A relativistic kinetic energy with a quadratic-plus-quartic potential in three dimensions

(a) A particle in three dimensions has H = √(p² + M²) + V with M = 0 and V = r⁴ − r²/2 (ħ = c = 1). Enclose its lowest energy E₀.
(b) As in (a), with M = 1/2.

Bounds are rounded outwards (lower ones down, upper ones up), and Kato's constant is rounded down. Gaps and percentages come from the rounded numbers as printed.

(a) As e^(−t|p|) preserves positivity, Barta's |p| ≥ (|p|φ)/φ holds for φ > 0. On the Poisson kernel b(b² + r²)^(−2), and on its integral over b, |p| acts as −∂/∂b.

Kato's inequality has the constant 2/π > 5/8 here, so |p| ≥ (5/8)/r. With U = V + (5/8)/r,
  r(U − 4/5) = r⁵ − r³/2 − 4r/5 + 5/8 = r(r − 3/4)²(r² + 3r/2 + 19/16) + (15/16)(r − 4/5)² + 41r/1280 + 1/40 ≥ 0
so E₀ ≥ 4/5 = 0.8.

φ = (1 + r²)^(−1) gives |p| ≥ 2/(1 + r²). With U = V + 2/(1 + r²),
  (r² + 1)(U − 83/64) = r⁶ + r⁴/2 − 115r²/64 + 45/64 = (r² − 5/8)²(r² + 7/4) + 5/256 ≥ 0
so E₀ ≥ 83/64 > 1.29.

φ = (9/4 + r²)^(−2) gives |p| ≥ (9/2 − 2r²/3)/(9/4 + r²). With U = V + (9/2 − 2r²/3)/(9/4 + r²),
  (4r² + 9)(U − 71/48) = 4r⁶ + 7r⁴ − 157r²/12 + 75/16 = (r² − 5/8)²(4r² + 12) + 17r²/48 ≥ 0
so E₀ ≥ 71/48 > 1.47.

Upper bound. The state ψ = e^(−a²r²/2) has ⟨H⟩ = 2a/√π + 15/(4a⁴) − 3/(4a²). That is least near a = 1.58, and a = 3/2 gives E₀ ≤ 3/√π + 20/27 − 1/3 = 11/27 + 3/√π < 2.10.

So 1.47 ≤ E₀ ≤ 2.10, a gap of 30% of the height above M + min V (2.13). Numerically (uncertified) E₀ ≈ 2.066. On the same scale the lower bounds 0.80, 1.29 and 1.47 miss it by 59%, 36% and 28%, and the upper by 1.6%.

(b) By Cauchy–Schwarz, √(p² + M²) ≥ k|p| + M√(1 − k²) for 0 ≤ k ≤ 1.

Kato's inequality has the constant 2/π > 5/8 here, so |p| ≥ (5/8)/r. With k = 4/5 and U = V + (4/5)((5/8)/r),
  r(U − 2/3) = r⁵ − r³/2 − 2r/3 + 1/2 = (r − 3/4)²(r³ + 3r²/2 + 32r/27 + 8/9) + r³/432 + 13r²/288 ≥ 0
so E₀ ≥ 2/3 + 3/10 = 29/30 > 0.96.

φ = (1 + r²)^(−1) gives |p| ≥ 2/(1 + r²). With k = 12/13 and U = V + (12/13)(2/(1 + r²)),
  (r² + 1)(U − 59/50) = r⁶ + r⁴/2 − 42r²/25 + 433/650 = (r² − 3/5)²(r² + 17/10) + 88/1625 ≥ 0
so E₀ ≥ 59/50 + 5/26 = 446/325 > 1.37.

φ = (9/4 + r²)^(−2) gives |p| ≥ (9/2 − 2r²/3)/(9/4 + r²). With k = 12/13 and U = V + (12/13)((9/2 − 2r²/3)/(9/4 + r²)),
  (4r² + 9)(U − 11/8) = 4r⁶ + 7r⁴ − 162r²/13 + 441/104 = (r² − 1/2)²(4r² + 3) + 8(r² − 17/26)² + 95/1352 ≥ 0
so E₀ ≥ 11/8 + 5/26 = 163/104 > 1.56.

Upper bound. The state ψ = e^(−a²r²/2) has ⟨H⟩ ≤ √(3a²/2 + 1/4) + 15/(4a⁴) − 3/(4a²), by concavity of the root. That is least near a = 1.57, and a = 3/2 gives E₀ ≤ √58/4 + 20/27 − 1/3 = 11/27 + √58/4 < 2.32.

So 1.56 ≤ E₀ ≤ 2.32, a gap of 44% of the height above M + min V (1.71). Numerically (uncertified) E₀ ≈ 2.148. On the same scale the lower bounds 0.96, 1.37 and 1.56 miss it by 69%, 45% and 34%, and the upper by 10%.